A moment hierarchy for spins 7/2 on an icosahedron

All 12 sites have spin s = 7/2. H = Σ J Sᵢ·Sⱼ over 30 bonds:
J = 1 on the path 1–2–…–12, 1–3, 1–6, 1–10, 1–12, 2–4, 2–9, 2–10, 3–5, 3–6, 4–8, 4–9, 5–7, 5–8, 6–12, 7–11, 7–12, 8–11, 9–11, 10–12
It has 6.9×10¹⁰ states and 120 site symmetries. Enclose its ground-state energy E₀.

Bounds, including those in the coupled state's steps, are rounded outwards (lower ones down, upper ones up), and μ is rounded up. Gaps and percentages come from the printed bounds.

Luttinger–Tisza. The matrix J has det(x − J) = (x + 1)⁵(x − 5)(x² − 5)³. Its lowest eigenvalue is about −2.2361 (3-fold), so J + μ ⪰ 0 for μ = 2.237. Then H + ½Σ μSᵢ² is a sum of squares, and E₀ ≥ −½Σ μ s(s+1) = −½(12×2.237×15.75) ≥ −211.40. With s² instead, unentangled states have ⟨H⟩ ≥ −164.42.

Or split H into solvable pieces and their symmetry images, and add up the minima. S(A) sums the spins on the sites A:
  0.25 S(1,2,3)² ≥ 0.25×(1/2)×(3/2) = 0.1875 [20 images]
Pairs in several pieces get their full J: 2×0.5 = 1 on 1–2 (and pairs equivalent by symmetry). Subtract the squares' s(s+1) terms, 15×15.75 = 236.25. So E₀ ≥ 20×0.1875 − 236.25 = −232.5.

From above, couple spins of sizes a and b to c (a ⊗ b → c), step by step. In a coupled state Sᵢ acts as gᵢS(A) (projection theorem), with g = 1 at first. Joining A to B adds the energy K times the product S(A)·S(B), where K = Σ J gᵢgⱼ over the bonds between them:
  Align S(2,12) to 7: g = 1/2.
  Align S(3,6,10) to 21/2: g = 1/3, inner bonds 1×12.25 = 12.25.
  Align S(4,11) to 7: g = 1/2.
  S(4,11) with S₉, 7 ⊗ 7/2 → 13/2: product (48.75 − 56 − 15.75)/2 = −11.5, K = 2×1×(1/2) = 1, energy −11.5; g scales by (56 − 11.5)/48.75 = 178/195 and 17/195.
  S(3,6,10) with S₅, 21/2 ⊗ 7/2 → 7: product (56 − 120.75 − 15.75)/2 = −40.25, K = 2×1×(1/3) = 2/3, energy −161/6; g scales by (120.75 − 40.25)/56 = 23/16 and −7/16.
  S(4,9,11) with S₈, 13/2 ⊗ 7/2 → 3: product (12 − 48.75 − 15.75)/2 = −26.25, K = 2×1×(89/195) + 1×(17/195) = 1, energy −26.25; g scales by (48.75 − 26.25)/12 = 15/8 and −7/8.
  S₁ with S(4,8,9,11), 7/2 ⊗ 3 → 13/2: product (48.75 − 15.75 − 12)/2 = 10.5, K = 0, energy 0; g scales by (15.75 + 10.5)/48.75 = 7/13 and 6/13.
  S(1,4,8,9,11) with S(3,5,6,10), 13/2 ⊗ 7 → 9/2: product (24.75 − 48.75 − 56)/2 = −40, K = 3×1×(23/48)×(7/13) + 2×1×(267/676)×(23/48) + 1×(−7/16)×(267/676) + 1×(−7/16)×(−21/52) + 1×(51/676)×(23/48) > 1.19258, energy < −47.703; g scales by (48.75 − 40)/24.75 = 35/99 and 64/99.
  S(1,3,4,5,6,8,9,10,11) with S(2,12), 9/2 ⊗ 7 → 5/2: product (8.75 − 24.75 − 56)/2 = −36, K = 2×1×(245/1287)×(1/2) + 4×1×(92/297)×(1/2) + 2×1×(3115/22308)×(1/2) + 1×(595/22308)×(1/2) > 0.96286, energy < −34.662; g scales by (24.75 − 36)/8.75 = −9/7 and 16/7.
  S(1…6,8…12) with S₇, 5/2 ⊗ 7/2 → 1: product (2 − 8.75 − 15.75)/2 = −11.25, K = 1×(4/11) + 1×(−92/231) + 1×(105/572) + 1×(−1335/7436) + 1×(8/7) > 1.11225, energy < −12.512.
So E₀ ≤ 12.25 − 11.5 − 161/6 − 26.25 − 47.703 − 34.662 − 12.512 < −147.21, with S = 1.

Matrix-product states of spin 0 keeping 10, 30, 100 and 300 multiplets (29 s) certify E₀ ≤ −159.96, −176.30, −181.14 and −181.82. From below, minimize ⟨H⟩ over moments that obey ⟨O†O⟩ ≥ 0 for O in a growing span of operators, and two commutator conditions that any ground state meets. Quadratics are Sᵢ·Sⱼ, Sᵢ×Sⱼ and the symmetric traceless tensors SᵢᵃSⱼᵇ (also with i = j). Gaps are relative to the best trial energy, −181.82:
  the identity and the 12 spins, which is Luttinger–Tisza with the best μ (3 moments, <0.1 s): E₀ ≥ −211.31, gap 16%
  + quadratics on the 30 bonds (27 moments, <0.1 s): E₀ ≥ −187.52, gap 3.1%
  + quadratics on 60 pairs within distance 2 (39 moments, <0.1 s): E₀ ≥ −186.52, gap 2.6%
  + quadratics on all 66 pairs (39 moments, <0.1 s): E₀ ≥ −186.51, gap 2.6%
  + ⟨[H, Sᵢ·Sⱼ×Sₖ]⟩ = 0 (39 moments, <0.1 s): no gain at this precision
  + ⟨[O†, [H, O]]⟩ ≥ 0 (39 moments, 0.2 s): E₀ ≥ −185.47, gap 2.0%
  + Sᵢ(Sⱼ·Sₖ) and Sᵢ·Sⱼ×Sₖ on connected sites (320 moments, 0.7 s): E₀ ≥ −183.36, gap 0.85%
So −15.280 ≤ E₀/12 ≤ −15.151. Entanglement gains at least −164.42 + 181.82 = 17.4, and the enclosure's width, 1.54, is 8.9% of that.

The quadratics gain 24.8 in reaching −186.51. That bound falls to −188.88 (10% of the gain lost) without Sᵢ·Sⱼ, falls to −209.47 (93% of the gain lost) without Sᵢ×Sⱼ and barely changes without the tensors.

Uncertified mean ⟨Sᵢ·Sⱼ⟩ in the last relaxation (trial state in brackets):
  distance 1: −6.11 (−6.06) on 30 pairs like 1–2
  distance 2: 5.35 (5.27) on 30 pairs like 1–4
  distance 3: −11.93 (−11.78) on 6 pairs like 1–8
The pieces' gap of 28% arises as the trial state's unrounded correlations give 0.25 S(1,2,3)² ≈ 2.7 against 0.1875.

With ⟨H⟩ at most the trial energy, quadratics and commutators certify that in any ground state ⟨Sᵢ·Sⱼ⟩, averaged over the 30 pairs like 1–4, is in [5.06, 5.58], out of [−15.75, 12.25]. Likewise S(S+1) ≤ 12.3, so the total spin is at most 3.